A lower bound from an effective Hamiltonian: 6 electrons in 5 orbitals of vinyl acetate with its H7–C1–C2–O3 dihedral at 85°

Vinyl acetate (C₄H₆O₂, SMILES C=COC(C)=O, with its heavy atoms numbered from the left), turned about its C1–C2 bond so that the dihedral H7–C1–C2–O3 is 85° (from 0°). Bond lengths in Å: C1–C2 1.32; C2–O3 1.38; C4–O6 1.20. We keep 6 electrons in 5 localized RHF/6-31G* orbitals, and freeze the other 40. Filled in the mean field: 1 = p(O3), 2 = π(C4–O6), 3 = π(C1–C2). Empty: 4 = π*(C4–O6), 5 = σ*(C1–C2–O3).
H = Σ h_pq E_pq + ½ Σ (pq|rs) (E_pq E_rs − δ_qr E_ps), where E_pq = a†_p↑ a_q↑ + a†_p↓ a_q↓. It is defined by these rounded integrals, in millihartree, with h_pq = h_qp and (pq|rs) = (qp|rs) = (rs|pq). Any others are small, and are set to zero.
h11 = −2324, h22 = −1984, h33 = −1575, h44 = −1621, h55 = −1491, h12 = −46, h13 = −58, h14 = 63, h15 = −59, h23 = 10, h24 = −11, h25 = 4, h34 = 18, h35 = 132, h45 = 10
(11|11) = 689, (11|22) = 263, (11|33) = 255, (11|44) = 349, (11|55) = 424, (22|22) = 613, (22|33) = 153, (22|44) = 509, (22|55) = 196, (33|33) = 457, (33|44) = 167, (33|55) = 415, (44|44) = 549, (44|55) = 230, (55|55) = 548
(12|12) = 5, (13|13) = 6, (14|14) = 40, (15|15) = 35, (24|24) = 138, (34|34) = 2, (35|35) = 88, (45|45) = 3
(11|12) = −3, (11|13) = −2, (11|14) = −94, (11|15) = 76, (11|23) = −4, (11|24) = 51, (11|25) = −3, (11|34) = −3, (11|35) = −62, (11|45) = −24, (22|12) = −9, (22|14) = 49, (22|15) = 12, (22|23) = −1, (22|24) = −102, (22|25) = −5, (22|34) = −17, (22|35) = −26, (22|45) = −2, (33|12) = −3, (33|13) = 3, (33|14) = −22, (33|15) = −29, (33|23) = 3, (33|24) = 9, (33|25) = 5, (33|34) = 16, (33|35) = 36, (33|45) = 7, (44|12) = 12, (44|13) = −4, (44|14) = 43, (44|15) = 27, (44|23) = −6, (44|24) = 21, (44|25) = −4, (44|34) = −20, (44|35) = −30, (44|45) = −6, (55|12) = −5, (55|13) = 19, (55|14) = −51, (55|15) = −13, (55|24) = 20, (55|25) = 3, (55|34) = 9, (55|35) = −62, (55|45) = −6
(12|13) = −1, (12|14) = 7, (12|23) = −1, (12|24) = 23, (12|34) = −1, (13|15) = −8, (13|24) = −2, (13|34) = −1, (13|35) = −17, (14|15) = −16, (14|23) = −1, (14|24) = 1, (14|34) = −5, (14|35) = 7, (14|45) = 6, (15|23) = −1, (15|24) = 8, (15|25) = −2, (15|34) = −1, (15|35) = 3, (15|45) = −9, (23|24) = −6, (23|34) = 1, (23|35) = 3, (24|25) = 1, (24|34) = −3, (24|35) = −3, (24|45) = −2, (25|35) = 1, (25|45) = 1, (34|35) = 6, (35|45) = 6

The aim is a lower bound on the lowest singlet level from a small matrix. The search is for the few configurations that have to be treated exactly. The exact low levels and their states were computed first, by diagonalization. No proof relies on them, but they were used to pose the problem, and help to choose where to start, which bounds to try or keep and when to stop. A ket such as |22ud0⟩ is the normalized, spin-adapted configuration with those occupations n1, n2, …, where u and d are single electrons that raise and lower the running spin by ½ (Condon–Shortley phases, creators in orbital order). Numbers are shown rounded, so 0.00 need not be exactly zero, and bounds are rounded outwards. Any number whose inputs aren't all shown comes from unrounded values, and a list of the lowest or largest may stop within a tie.

Setting up
E₁ ≤ E₂ ≤ … are the levels of H on the 50 singlet configurations of 6 electrons.
Measure energies from ⟨22200|H|22200⟩ = 2h11 + 2h22 + 2h33 + (11|11) + (22|22) + (33|33) + 4(11|22) + 4(11|33) + 4(22|33) − 2(12|12) − 2(13|13) = −2·2324 − 2·1984 − 2·1575 + 689 + 613 + 457 + 4·263 + 4·255 + 4·153 − 2·5 − 2·6 = −7345. The mean field of |22200⟩, F_pq = h_pq + Σ_r n_r [(pq|rr) − ½(pr|rq)], has F11 = −610, F22 = −544, F33 = −308, F44 = 249, F55 = 456, F12 = −64, F13 = −56 and F45 = −19, with the rest at most 5 in size.
The lowest diagonal energies:
  |22200⟩ at 0
  ⟨22ud0|H|22ud0⟩ = F44 − F33 − (33|44) + 2(34|34) = 249 + 308 − 167 + 2·2 = 394 (π(C1–C2) → π*)
  ⟨22u0d|H|22u0d⟩ = F55 − F33 − (33|55) + 2(35|35) = 456 + 308 − 415 + 2·88 = 525 (π(C1–C2) → σ*)
  |2u2d0⟩ at 560, |u22d0⟩ at 590

Round 1
Gershgorin's theorem, with positive weights w, comes from a square (w_g c_f ± w_f c_g)² in the amplitudes of each two coupled configurations. Outside a chosen model space, it puts H above the diagonal matrix G_f = H_ff − R_f/w_f, with R_f = Σ |H_fg| w_g over the others outside. If the model space has m configurations, then by min-max level m + 1 is at least the lowest row G_f.
Take |22200⟩ as the model space. To reach a target t, start at w = 1 and keep raising each weight to the first whole number above R_f/(H_ff − t).
Take the target t = 0.6 H_ff − 180, the best for the fold below of ten that were tried, each raised by bisection as far as limited weights allow. 14 rows fall short, the worst needing 597/390 = 1.5 for |22u0d⟩, 702/416 = 1.7 for |u22d0⟩ and 741/488 = 1.5 for |2udud⟩. The weights settle at 35 for |2udud⟩; 34 for |2uudd⟩; 32 for |22u0d⟩; 30 for |u22d0⟩; 27 for |22ud0⟩ and |u2dud⟩; 26 for |2u2d0⟩; 3 to 25 for 42 more. For example:
  |2udud⟩: 770 − (194·34 to |2uudd⟩ + 94·25 to |20u2d⟩ + 7815 to 35 others)/35 = 291
Solving numerically puts the best energy e for the fold below near −60. For comparison, first take e = 0.
Let i and j run over a model space, and on the span of the other configurations let H be at least a diagonal matrix with entries b_f > e. Completing the square in their amplitudes folds them into the effective Hamiltonian M_ij = H_ij − Σ_f H_if H_fj/(b_f − e) (Löwdin's partitioning). As H − e has no more negative eigenvalues than M − e, and M falls as e rises, level k is at least the lesser of e and M's k-th eigenvalue.
Fold into |22200⟩, with b_f = 0.6 H_ff − 180 and e = 0. The largest terms:
  |22002⟩: coupling 88; H_ff = 1049, b_f − e = 449
  |20220⟩: coupling 138; H_ff = 988, b_f − e = 413
  |02220⟩: coupling 40; H_ff = 1640, b_f − e = 804
  |02202⟩: coupling 35; H_ff = 1743, b_f − e = 866
Then:
  M11 = 0 − 138²/413 − 88²/449 − 40²/804 − … = −69.2
So E₁ ≥ −69.2. As e falls from 0, M rises at the rate Σ H_1f²/(b_f − e)² = 0.16 at first, so the two meet below −69/1.16 = −59, rounded up.
Fold into |22200⟩, with b_f = 0.6 H_ff − 180 and e = −60. The largest terms:
  |22002⟩: coupling 88; H_ff = 1049, b_f − e = 509
  |20220⟩: coupling 138; H_ff = 988, b_f − e = 473
  |02220⟩: coupling 40; H_ff = 1640, b_f − e = 864
  |02202⟩: coupling 35; H_ff = 1743, b_f − e = 926
Then:
  M11 = 0 − 138²/473 − 88²/509 − 40²/864 − … = −60.8
So E₁ ≥ −60.8.
A configuration with the coupling v to M's eigenvector costs the bound v²/(b_f − e), against a second-order estimate of v²/(H_ff − e). Moving it into the model space should save about the difference, but moving in a low configuration may instead raise every b_f.
Candidates:
  |22ud0⟩: H_ff = 394, v = 0, cost 0, estimate 0
  |22002⟩: H_ff = 1049, v = 88, cost 15, estimate 7.0
  |20220⟩: H_ff = 988, v = 138, cost 40, estimate 18
  |u22d0⟩: H_ff = 590, v = 1.4, cost 0.009, estimate 0.003
Moving in each one, with a new scan of the targets for each:
  |22ud0⟩, with t = 0.6 H_ff − 170: E₁ ≥ −59.7
  |22002⟩, with t = 0.6 H_ff − 170: E₁ ≥ −53.3
  |20220⟩, with t = 140: E₁ ≥ −40.0
  |u22d0⟩, with t = 0.6 H_ff − 160: E₁ ≥ −58.6

Round 2
Take |22200⟩ and |20220⟩ as the model space.
Take the target t = 140. Six rows fall short, the worst needing 494/254 = 1.9 for |22ud0⟩, 597/385 = 1.6 for |22u0d⟩ and 670/450 = 1.5 for |u22d0⟩. The weights settle at 3 for |22ud0⟩, |22u0d⟩ and |u22d0⟩; 2 for 10 more; 1 elsewhere. For example:
  |22ud0⟩: 394 − (50·3 to |u22d0⟩ + 56·2 to |u2dud⟩ + 488 to 27 others)/3 = 144
Fold into |22200⟩ and |20220⟩, with b_f = G_f and e = −40. The largest terms:
  |22002⟩: couplings 88, 0; H_ff = 1049, b_f − e = 616
  |2u2d0⟩: couplings −1.4, 173; H_ff = 560, b_f − e = 312
  |20022⟩: couplings 0, 88; H_ff = 2115, b_f − e = 1167
  |u22d0⟩: couplings 1.4, −33; H_ff = 590, b_f − e = 317
  |ud220⟩: couplings −1.4, −45; H_ff = 931, b_f − e = 354
Then:
  M11 = 0 − 88²/616 − 40²/662 − 35²/978 − … = −19.2
  M22 = 988 − 173²/312 − 88²/1167 − 45²/354 − … = 871.5
  M12 = 138 − 14·14/206 + 1.4·173/312 − 40·5/662 + … = 137.4
M's lower triangle:
  |22200⟩: −19.2
  |20220⟩: 137.4, 871.5
Its eigenvalues are −39.9 and 892.2. So E₁ ≥ −40.
The eigenvector for E₁ is (0.99, −0.15). Candidates:
  |22ud0⟩: H_ff = 394, v = −1.3, cost 0.009, estimate 0.004
  |22002⟩: H_ff = 1049, v = 87, cost 12, estimate 7.0
  |2u2d0⟩: H_ff = 560, v = −27, cost 2.4, estimate 1.2
  |u22d0⟩: H_ff = 590, v = 6.25, cost 0.12, estimate 0.062
  |02220⟩: H_ff = 1640, v = 38.8, cost 2.3, estimate 0.90
Moving in each pair, with a new scan of the targets for each:
  |22ud0⟩ and |22002⟩, with t = 0.4 H_ff + 60: E₁ ≥ −35.02
  |22ud0⟩ and |2u2d0⟩, with t = 190: E₁ ≥ −37.87
  |22ud0⟩ and |u22d0⟩, with t = 190: E₁ ≥ −37.21
  |22ud0⟩ and |02220⟩, with t = 180: E₁ ≥ −37.25
  |22002⟩ and |2u2d0⟩, with t = 0.6 H_ff − 150: E₁ ≥ −33.80
  |22002⟩ and |u22d0⟩, with t = 200: E₁ ≥ −33.11
  |22002⟩ and |02220⟩, with t = 170: E₁ ≥ −33.71
  |2u2d0⟩ and |u22d0⟩, with t = 180: E₁ ≥ −37.51
  |2u2d0⟩ and |02220⟩, with t = 160: E₁ ≥ −37.42
  |u22d0⟩ and |02220⟩, with t = 180: E₁ ≥ −37.40

Round 3
Take |22200⟩, |20220⟩, |22002⟩ and |u22d0⟩ as the model space.
Take the target t = 200. Seven rows fall short, the worst needing 435/194 = 2.2 for |22ud0⟩, 445/325 = 1.4 for |22u0d⟩ and 735/570 = 1.3 for |2udud⟩. The weights settle at 3 for |22ud0⟩; 2 for |22u0d⟩, |2u2d0⟩, |u220d⟩, |2udud⟩, |2u20d⟩, |u2dud⟩, |ud2ud⟩, |u2udd⟩, |2uudd⟩ and |uu2dd⟩; 1 elsewhere. For example:
  |22ud0⟩: 394 − (56·2 to |u2dud⟩ + 40·2 to |u2udd⟩ + 377 to 25 others)/3 = 204
Fold into |22200⟩, |20220⟩, |22002⟩ and |u22d0⟩, with b_f = G_f and e = −33.11. The largest terms:
  |22ud0⟩: couplings 0, 8.5, 8.5, 50; H_ff = 394, b_f − e = 237
  |22u0d⟩: couplings 0, 0, −139, 14; H_ff = 525, b_f − e = 259
  |2u2d0⟩: couplings −1.4, 173, 0, 54; H_ff = 560, b_f − e = 387
  |20022⟩: couplings 0, 88, 138, 0; H_ff = 2115, b_f − e = 1586
  |u20d2⟩: couplings 0, 0, −69, 88; H_ff = 1455, b_f − e = 764
  |02220⟩: couplings 40, 5, 0, 195; H_ff = 1640, b_f − e = 1241
Then:
  M11 = 0 − 40²/1241 − 35²/1018 − 23²/802 − … = −4.47
  M22 = 988 − 173²/387 − 88²/1586 − 45²/441 − … = 896.35
  M33 = 1049 − 139²/259 − 138²/1586 − 69²/764 − … = 943.09
  M44 = 590 − 195²/1241 − 50²/237 − 88²/764 − … = 517.01
  M24 = −32.53 − 173·54/387 + 45·38/441 − 8.5·50/237 + … = −55.24
M's lower triangle:
  |22200⟩: −4.47
  |20220⟩: 137.92, 896.35
  |22002⟩: 88.07, −8.15, 943.09
  |u22d0⟩: −7.08, −55.24, 16.22, 517.01
Its eigenvalues are −33.10, 508.77, 924.33 and 951.98. So E₁ ≥ −33.11.

A trial state for E₁
Let ψ be the normalized lowest state in a trial space of selected configurations, with the mean μ (an upper bound), the residual r = (H − μ)ψ and the variance σ² = |r|². Select |22200⟩, |20220⟩, |22002⟩ and |u22d0⟩. Then μ = −26.0 and σ² = 5070. Here ψ = 0.99|22200⟩ − 0.13|20220⟩ − 0.08|22002⟩ − 0.01|u22d0⟩.
The largest |r| are 37 on |02220⟩, 34 on |02202⟩ and 25 on |2u2d0⟩. Totals above each cut:
  above 30: two configurations, gain 1.5, share 50%
  above 20: five configurations, gain 3.1, share 83%
  above 10: nine configurations, gain 3.8, share 94%
  above 5: 13 configurations, gain 3.9, share 96%
Here the gains are second-order estimates, and the shares are parts of |r|². Add all above 10, which takes the trial space from four to 13 configurations. Then μ = −29.89 and σ² = 564.

Result
So E₁ lies in [−33.11, −29.8], a window of 3.31. Diagonalization gives E₁ = −30.322 and E₂ = 339 (computed).

A second case: one C=O bond and one C–C σ bond of vinyl acetate with its C4–C5 bond stretched to 1.70 Å

Vinyl acetate (C₄H₆O₂, SMILES C=COC(C)=O, with its heavy atoms numbered from the left), with its C4–C5 bond stretched from 1.50 to 1.70 Å. Bond lengths in Å: C4–O6 1.20. We keep 6 electrons in 6 localized RHF/6-31G orbitals, and freeze the other 40. Filled in the mean field: 1 = σ(C4–O6), 2 = π(C4–O6), 3 = σ(C4–C5). Empty: 4 = σ*(C4–C5), 5 = π*(C4–O6), 6 = σ*(C4–O6).
Now H has these integrals:
h11 = −4172, h22 = −3007, h33 = −2789, h44 = −2045, h55 = −2576, h66 = −2470, h13 = −88, h14 = 35, h16 = 128, h25 = 69, h34 = −402, h36 = −90, h46 = −87
(11|11) = 903, (11|22) = 637, (11|33) = 395, (11|44) = 396, (11|55) = 564, (11|66) = 767, (22|22) = 600, (22|33) = 336, (22|44) = 333, (22|55) = 506, (22|66) = 582, (33|33) = 641, (33|44) = 590, (33|55) = 432, (33|66) = 416, (44|44) = 591, (44|55) = 418, (44|66) = 414, (55|55) = 545, (55|66) = 556, (66|66) = 711
(12|12) = 75, (13|13) = 10, (14|14) = 12, (15|15) = 27, (16|16) = 176, (23|23) = 11, (24|24) = 8, (25|25) = 146, (26|26) = 32, (34|34) = 155, (35|35) = 33, (36|36) = 22, (45|45) = 26, (46|46) = 22, (56|56) = 41
(11|13) = −5, (11|14) = −28, (11|16) = −90, (11|25) = −62, (11|34) = 112, (11|36) = 39, (11|46) = 13, (22|13) = −2, (22|14) = −15, (22|16) = −89, (22|25) = −106, (22|34) = 78, (22|36) = 27, (22|46) = 11, (33|13) = 11, (33|14) = 19, (33|16) = 70, (33|25) = 89, (33|34) = 40, (33|36) = −19, (33|46) = −3, (44|13) = 6, (44|14) = 16, (44|16) = 62, (44|25) = 75, (44|34) = 6, (44|36) = −17, (44|46) = −4, (55|13) = 6, (55|14) = −6, (55|16) = 13, (55|25) = 20, (55|34) = 116, (55|36) = 8, (55|46) = −5, (66|13) = −4, (66|14) = −21, (66|16) = −57, (66|25) = −38, (66|34) = 119, (66|36) = 23, (66|46) = 2
(12|15) = −4, (12|23) = 8, (12|24) = 5, (12|26) = −11, (12|35) = 18, (12|45) = 14, (12|56) = 48, (13|14) = 9, (13|16) = 15, (13|25) = 12, (13|34) = 11, (13|36) = 9, (13|46) = 10, (14|16) = 11, (14|25) = 10, (14|34) = −4, (14|36) = 7, (14|46) = 10, (15|23) = 9, (15|24) = 6, (15|26) = 27, (15|35) = 12, (15|45) = 10, (15|56) = 8, (16|25) = 122, (16|34) = 34, (16|36) = −15, (16|46) = −16, (23|24) = 9, (23|26) = 8, (23|35) = 19, (23|45) = 16, (23|56) = 8, (24|26) = 5, (24|35) = 15, (24|45) = 13, (24|56) = 6, (25|34) = 35, (25|36) = −14, (25|46) = −13, (26|35) = 8, (26|45) = 7, (26|56) = 2, (34|36) = 2, (34|46) = −12, (35|45) = 28, (35|56) = 17, (36|46) = 19, (45|56) = 13

The aim is a lower bound on the lowest singlet level of one symmetry from a small matrix. The search is for the few configurations that have to be treated exactly. Again the exact levels and states were used to pose the problem, and help to choose the symmetry, where to start, which bounds to try or keep and when to stop.

Setting up
Every term of H conserves the parity of n2 + n5. E₁ ≤ E₂ ≤ … are the levels of H on the 95 singlet configurations of 6 electrons with n2 + n5 even.
Measure energies from ⟨222000|H|222000⟩ = 2h11 + 2h22 + 2h33 + (11|11) + (22|22) + (33|33) + 4(11|22) + 4(11|33) + 4(22|33) − 2(12|12) − 2(13|13) − 2(23|23) = −2·4172 − 2·3007 − 2·2789 + 903 + 600 + 641 + 4·637 + 4·395 + 4·336 − 2·75 − 2·10 − 2·11 = −12512. The mean field of |222000⟩ has F11 = −1290, F22 = −547, F33 = −707, F44 = 418, F55 = 222, F66 = 830, F13 = −94 and F46 = −63, with the rest at most 2 in size.
The lowest diagonal energies:
  |222000⟩ at 0
  ⟨2u20d0|H|2u20d0⟩ = F55 − F22 − (22|55) + 2(25|25) = 222 + 547 − 506 + 2·146 = 555 (π → π*)
  ⟨22ud00|H|22ud00⟩ = F44 − F33 − (33|44) + 2(34|34) = 418 + 707 − 590 + 2·155 = 845 (σ(C4–C5) → σ*(C4–C5))
  |202020⟩ at 951

Round 1
Take |222000⟩ as the model space.
Take the target t = 0.3 H_ff − 280, the best for the fold below of ten that were tried, each raised by bisection as far as limited weights allow. 25 rows fall short, the worst needing 1743/668.5 = 2.6 for |2u20d0⟩, 1681/946 = 1.8 for |202020⟩ and 2154/1164 = 1.9 for |2uudd0⟩. The weights settle at 33 for |2u20d0⟩; 23 for |202020⟩; 20 for |2uudd0⟩; 18 for |2udud0⟩; 17 for |22ud00⟩; 16 for |20ud20⟩; 15 for |uu20dd⟩; 2 to 14 for 87 more. For example:
  |2u20d0⟩: 555 − (181·23 to |202020⟩ + 217·14 to |u0202d⟩ + 14482 to 38 others)/33 = −102
Fold into |222000⟩, with b_f = 0.3 H_ff − 280 and e = −275. This e is a round value near the best one, which was found numerically. The largest terms:
  |220200⟩: coupling 155; H_ff = 1432, b_f − e = 425
  |202020⟩: coupling 146; H_ff = 951, b_f − e = 280
  |uu20dd⟩: coupling 165; H_ff = 2118.5, b_f − e = 631
  |ud20ud⟩: coupling −149; H_ff = 1969.5, b_f − e = 586
Then:
  M11 = 0 − 146²/280 − 155²/425 − 165²/631 − … = −276.02
So E₁ ≥ −276.1.
Candidates:
  |220200⟩: H_ff = 1432, v = 155, cost 57, estimate 14
  |2u20d0⟩: H_ff = 555, v = 2.83, cost 0.050, estimate 0.010
  |202020⟩: H_ff = 951, v = 146, cost 76, estimate 17
  |uu20dd⟩: H_ff = 2118.5, v = 165, cost 43, estimate 11
Moving in each pair, with a new scan of the targets for each:
  |220200⟩ and |2u20d0⟩, with t = 230: E₁ ≥ −207
  |220200⟩ and |202020⟩, with t = 0.3 H_ff − 170: E₁ ≥ −166
  |220200⟩ and |uu20dd⟩, with t = −10: E₁ ≥ −173
  |2u20d0⟩ and |202020⟩, with t = 260: E₁ ≥ −173
  |2u20d0⟩ and |uu20dd⟩, with t = 240: E₁ ≥ −175
  |202020⟩ and |uu20dd⟩, with t = 0.3 H_ff − 150: E₁ ≥ −172

Round 2
Take |222000⟩, |220200⟩ and |202020⟩ as the model space.
Take the target t = 0.3 H_ff − 170. 22 rows fall short, the worst needing 1562/558.5 = 2.8 for |2u20d0⟩, 1677/866.5 = 1.9 for |2udud0⟩ and 2033/1054 = 1.9 for |2uudd0⟩. The weights settle at 39 for |2u20d0⟩; 26 for |2udud0⟩ and |2uudd0⟩; 24 for |22ud00⟩; 20 for |20ud20⟩; 2 to 16 for 87 more. For example:
  |2u20d0⟩: 555 − (196·16 to |u2200d⟩ + 217·14 to |u0202d⟩ + 15402 to 37 others)/39 = 2
Fold into |222000⟩, |220200⟩ and |202020⟩, with b_f = 0.3 H_ff − 170 and e = −166. The largest terms:
  |2u20d0⟩: couplings 2.8, 0, 181; H_ff = 555, b_f − e = 162.5
  |200220⟩: couplings 0, 146, 155; H_ff = 2347, b_f − e = 700
  |uu20dd⟩: couplings 165, 0, 211; H_ff = 2118.5, b_f − e = 632
  |ud20ud⟩: couplings −149, 0, −26; H_ff = 1969.5, b_f − e = 587
  |u0202d⟩: couplings 0, 0, 264; H_ff = 2693, b_f − e = 804
Then:
  M11 = 0 − 165²/632 − 149²/587 − 176²/937 − … = −143.2
  M22 = 1432 − 146²/700 − 126²/603 − 165²/1055 − … = 1257.0
  M33 = 951 − 181²/162.5 − 264²/804 − 211²/632 − … = 477.2
  M13 = 146 − 165·211/632 − 149·26/587 − 35·61/375 + … = 65.5
  M23 = 0 − 146·155/700 − 61·61/375 − 26·11/411 + … = −43.4
M's lower triangle:
  |222000⟩: −143.2
  |220200⟩: 142.7, 1257.0
  |202020⟩: 65.5, −43.4, 477.2
Its eigenvalues are −165.1, 483.0 and 1273.1. So E₁ ≥ −166.
The eigenvector for E₁ is (0.99, −0.10, −0.11). Candidates:
  |22ud00⟩: H_ff = 845, v = 4.9, cost 0.097, estimate 0.024
  |2u20d0⟩: H_ff = 555, v = −16.7, cost 1.7, estimate 0.39
  |uu20dd⟩: H_ff = 2118.5, v = 140, cost 31, estimate 8.6
  |ud20ud⟩: H_ff = 1969.5, v = −145, cost 36, estimate 9.8
  |022002⟩: H_ff = 3138, v = 174, cost 32, estimate 9.2
Moving in each pair, with a new scan of the targets for each:
  |22ud00⟩ and |2u20d0⟩, with t = 30: E₁ ≥ −142
  |22ud00⟩ and |uu20dd⟩, with t = 130: E₁ ≥ −130
  |22ud00⟩ and |ud20ud⟩, with t = 0.3 H_ff − 100: E₁ ≥ −132
  |22ud00⟩ and |022002⟩, with t = 0.3 H_ff − 130: E₁ ≥ −136
  |2u20d0⟩ and |uu20dd⟩, with t = 300: E₁ ≥ −122
  |2u20d0⟩ and |ud20ud⟩, with t = 0.4 H_ff − 260: E₁ ≥ −128
  |2u20d0⟩ and |022002⟩, with t = 290: E₁ ≥ −122
  |uu20dd⟩ and |ud20ud⟩, with t = 90: E₁ ≥ −116
  |uu20dd⟩ and |022002⟩, with t = 0.3 H_ff − 130: E₁ ≥ −121
  |ud20ud⟩ and |022002⟩, with t = 0.2 H_ff + 10: E₁ ≥ −116

Round 3
Take |222000⟩, |220200⟩, |202020⟩, |ud20ud⟩ and |022002⟩ as the model space.
Take the target t = 0.2 H_ff + 10. 19 rows fall short, the worst needing 1475/434 = 3.4 for |2u20d0⟩, 1459/666 = 2.2 for |22ud00⟩ and 1670/786 = 2.1 for |2udud0⟩. The weights settle at 40 for |2u20d0⟩; 24 for |22ud00⟩ and |2udud0⟩; 23 for |2uudd0⟩; 18 for |20ud20⟩; 2 to 14 for 85 more. For example:
  |2u20d0⟩: 555 − (196·14 to |u2200d⟩ + 217·11 to |u0202d⟩ + 12083 to 36 others)/40 = 125
Fold into |222000⟩, |220200⟩, |202020⟩, |ud20ud⟩ and |022002⟩, with b_f = 0.2 H_ff + 10 and e = −116. The largest terms:
  |2u20d0⟩: couplings 2.8, 0, 181, −87, 0; H_ff = 555, b_f − e = 237
  |200220⟩: couplings 0, 146, 155, 0, 0; H_ff = 2347, b_f − e = 595
  |uu20dd⟩: couplings 165, 0, 211, −228, 211; H_ff = 2118.5, b_f − e = 550
  |ud02ud⟩: couplings 0, −149, 0, 155, 0; H_ff = 3379.5, b_f − e = 802
  |u0202d⟩: couplings 0, 0, 264, −99, 0; H_ff = 2693, b_f − e = 665
  |002022⟩: couplings 0, 0, 176, −149, 146; H_ff = 4163, b_f − e = 959
Then:
  M11 = 0 − 165²/550 − 50²/325 − 47²/606 − … = −79.8
  M22 = 1432 − 146²/595 − 165²/832 − 126²/531 − … = 1225.8
  M33 = 951 − 181²/237 − 264²/665 − 211²/550 − … = 493.9
  M44 = 1969.5 − 228²/550 − 87²/237 − 155²/802 − … = 1696.8
  M34 = −26 + 211·228/550 + 181·87/237 + 264·99/665 + … = 180.9
M's lower triangle:
  |222000⟩: −79.85
  |220200⟩: 142.0, 1225.8
  |202020⟩: 64.1, −49.0, 493.9
  |ud20ud⟩: −82.7, 37.9, 180.9, 1696.8
  |022002⟩: 105.4, −35.7, −119.7, 77.5, 2932.1
Its eigenvalues are −115.0, 470.7, 1242.5, 1725.2 and 2945.4. So E₁ ≥ −116.

A trial state for E₁
Select |222000⟩, |220200⟩, |202020⟩, |ud20ud⟩ and |022002⟩. Then μ = −57.18 and σ² = 30200. Here ψ = 0.98|222000⟩ − 0.14|202020⟩ − 0.10|220200⟩ + 0.07|ud20ud⟩ − 0.05|022002⟩.

Result
So E₁ lies in [−116, −57.1], a window of 58.9. Diagonalization gives E₁ = −73.1 and E₂ = 420 (computed).